Binary alloy on the fcc lattice, with V₁ and Y

The infinite fcc lattice consists of the integer points (x, y, z) with x + y + z even, with metric R² = x² + y² + z². Each site has an occupation n = 0 or 1, and H = Σ V nᵢnⱼ + Σ Y nᵢnⱼnₖnₗ, counting each pair once, with couplings labelled by symmetry class. A solute atom has n = 1, and a host atom n = 0. Y acts on every image of the regular tetrahedron (0,0,0), (1,1,0), (1,0,1), (0,1,1) (2 per site).

class | R² | example | pairs per site
1 | 2 | (0,0,0) to (1,1,0) | 6

Bound the least energy per site E₀ at each concentration θ from 0 to 1, for (V₁, Y) = (8, 3) and (2, −1).

With spatial averages θ = ⟨n⟩, P = ⟨nᵢnⱼ⟩ and U = ⟨nᵢnⱼnₖnₗ⟩, the energy per site is E = 6V₁P₁ + 2YU. An inequality that holds in every state of a small cluster can be averaged over all the cluster's symmetry images. That makes it a linear constraint on these moments in any configuration, periodic or not. Below, a, b, c, … are the values on a cluster's sites, in order, and brackets give the classes of their pairs. Coexisting domains of two structures attain the chord between their points (θ, E). Kanamori's method proves a chord to be E₀ by writing E minus the chord as a sum of nonnegative terms.

For (8, 3), E = 48P₁ + 6U. A search of periodic cells suggests these structures, with moments (θ, P₁, U):
I: the pure host; (0, 0, 0); E = 0
II: solute atoms only at (0,0,0), with periods (2,0,0), (0,2,0), (0,0,2) (4-site cell, L1₂ order); (1/4, 0, 0); E = 0
III: solute atoms only where y ≡ 0 mod 2 (2-site cell, L1₀ order); (1/2, 1/6, 0); E = 8
IV: host atoms only at (0,0,0), with periods (2,0,0), (0,2,0), (0,0,2) (4-site cell, L1₂ order); (3/4, 1/2, 0); E = 24
V: the pure solute; (1, 1, 1); E = 54

Chord I–II is exact, as E = 48P₁ + 6U ≥ 0.
On the regular tetrahedron a (0,0,0), b (1,1,0), c (1,0,1), d (0,1,1) [all pairs in class 1], the integer N = a+b+c+d has ⟨N⟩ = 4θ and ⟨N²⟩ = 4θ + 12P₁, so (N−1)(N−2) ≥ 0 gives L₁ = 1 − 4θ + 6P₁ ≥ 0.
Chord II–III is exact, as E − (32θ − 8) = 8L₁ + 6U ≥ 0.
On the sites of L₁, N = a+b+c+d has ⟨N⟩ = 4θ and ⟨N²⟩ = 4θ + 12P₁, so (N−2)(N−3) ≥ 0 gives L₂ = 3 − 8θ + 6P₁ ≥ 0.
Chord III–IV is exact, as E − (64θ − 24) = 8L₂ + 6U ≥ 0.
On (0,0,0), (1,1,0) [in class 1], L₃ = ⟨(1−a)(1−b)⟩ = 1 − 2θ + P₁ ≥ 0.
On the regular tetrahedron a (0,0,0), b (1,1,0), c (1,0,1), d (0,1,1), add these lines, whose means follow the arrows:
  a + b + c + d → 4θ
  −(ab + ac + ad + bc + bd + cd) → −6P₁
  2abcd → 2U
Over 2⁴ states the least sum is 0, so L₄ = 2θ − 3P₁ + U ≥ 0.
Chord IV–V is exact, as E − (120θ − 66) = 66L₃ + 6L₄ ≥ 0.

The formation energies E − 54θ are −27/2 (II), −19 (III) and −33/2 (IV). A linear program at fixed θ also bounds E₀, starting from the range that the one-site moment leaves each term alone (Fréchet's inequalities). The table gives its bound at the θ of II, III and IV as larger clusters are admitted, and the worst gap there, relative to the 627/128 by which IV beats a random arrangement with the same θ, which has E = 3699/128.

θ | 1/4 | 1/2 | 3/4 | gap
each term alone (Fréchet) | 0 | 0 | 24 | 163%
plus L on ≤ 4 sites | 0 | 8 | 24 | 0

For (2, −1), E = 12P₁ − 2U. The candidates are:
I: θ = 0, E = 0
II: θ = 1/4, E = 0
III: θ = 1/2, E = 2
V: θ = 1, E = 10

On the sites of L₄, add:
  ab + ac + ad + bc + bd + cd → 6P₁
  −6abcd → −6U
Over 2⁴ states the least sum is 0, so L₅ = P₁ − U ≥ 0.
Chord I–II is exact, as E = 2L₅ + 10P₁ ≥ 0.
On the sites of L₄, add:
  −(a + b + c + d) → −4θ
  ab + ac + ad + bc + bd + cd → 6P₁
  −3abcd → −3U
Over 2⁴ states the least sum is −1, so L₆ = 1 − 4θ + 6P₁ − 3U ≥ 0.
Chord II–III is exact, as E − (8θ − 2) = (4/3)L₁ + (2/3)L₆ ≥ 0.
On the regular tetrahedron a (0,0,0), b (1,1,0), c (1,0,1), d (0,1,1) [all pairs in class 1; abcd in U], L₇ = ⟨a(1−b)(1−c)(1−d) + (1−a)(1−c)(1−d) + (1−a)(1−b)(1−d) + (1−a)(1−b)(1−c)⟩ = 3 − 8θ + 6P₁ − U ≥ 0.
Chord III–V is exact, as E − (16θ − 6) = 2L₇ ≥ 0.
The formation energies E − 10θ are −5/2 (II) and −3 (III).

The searches whose results were kept took 1 s.